Particular solutions in a convex pentagon

The vertices are A(0, 0), B(2, 0), C(4, 1), D(3, 2) and E(0, 2), anticlockwise. Enclose the lowest eigenvalues of the continuum −∇² with hard walls.

Bounds are rounded outwards (lower ones down, upper ones up), and the relative error ε is rounded up.

In polar coordinates about a corner, with θ = 0 on the next side and continuous across the polygon, write [ν] = J_ν(1.87r) sin νθ. If ν is a multiple of 180°/angle, this vanishes on both adjacent sides. The sum u of the terms below solves −∇²u = 1.87²u exactly, and is fitted to be small on the walls. Every fit starts from an accurate finite-element estimate of the level.

corner | angle | terms | r, θ at (1.6, 1) | value there
A | 90° | −3.91[2] − 0.73[4] | 1.887, 32.0° | −1.7192
B | 153.43° | 1.54[1.173] − 0.83[2.346] − 2.24[3.519] + 0.02[4.693] | 1.077, 85.2° | 1.0551
C | 71.57° | −2.27[2.515] | 2.400, 45.0° | −0.7753
D | 135° | 0.04[4/3] + 1.57[8/3] − 0.08[4] | 1.720, 35.5° | 0.6447
E | 90° | 2.95[2] − 3.57[4] | 1.887, 58.0° | 1.7936

side | u at its midpoint, corner by corner | proved bound on its size along the side
AB | 0.0325 + 0.2771 − 0.3083 = 0.0013 | 0.016
BC | 0.04244 − 0.45445 + 0.41214 = 0.00013 | 0.0074
CD | 0.728 − 0.948 + 0.224 = 0.004 | 0.025
DE | −0.453 + 0.908 − 0.454 = 0.001 | 0.022
EA | −0.6024 + 0.6259 − 0.0128 = 0.0107 | 0.016

On the disc of radius 1 about (1.6, 1), the angular mean of u is 0.999 J₀(1.87r), whose square integrates to 0.999²π×1²(J₀² + J₁²), with J₀ = 0.299 and J₁ = 0.582 at the rim. So ‖u‖ ≥ 1.15. Then ε = (wall maximum)√area/‖u‖ ≤ 0.025√6.5/1.15 ≤ 0.056, and Moler–Payne puts a level between 1.87²/(1 ± ε), in [3.31, 3.71]. It is λ₁, since finite elements prove λ₂ ≥ 6.26. Longer sums, with the wavenumber refitted, give:

terms | relative error ε | lower | upper | time
16 | 0.025 | 3.43 | 3.62 | 0.1 s
24 | 0.00019 | 3.5218 | 3.5233 | 0.2 s
32 | 8.9×10⁻⁶ | 3.522501 | 3.522565 | 0.2 s
40 | 3.6×10⁻⁷ | 3.5225315 | 3.5225342 | 0.3 s

With one corner left out and all 32 terms placed at the others, ε is 0.032 without B (ν = 1.173), 0.014 without D (ν = 4/3), 0.00020 without C (ν = 2.515), 0.00010 without E (ν = 2) and 1.4×10⁻⁵ without A (ν = 2).

Higher levels are enclosed in the same way, and numbered by finite-element bounds on their neighbours.

level | the one before ≤ | the next ≥ | ε, 40 terms | enclosure
2 | 3.53 | 10.1 | 7.9×10⁻⁷ | 6.3073786 to 6.3073886
3 | 6.31 | 11.1 | 1.7×10⁻⁶ | 10.234982 to 10.235017
4 | 10.3 | 14.7 | 3.5×10⁻⁶ | 11.301850 to 11.301930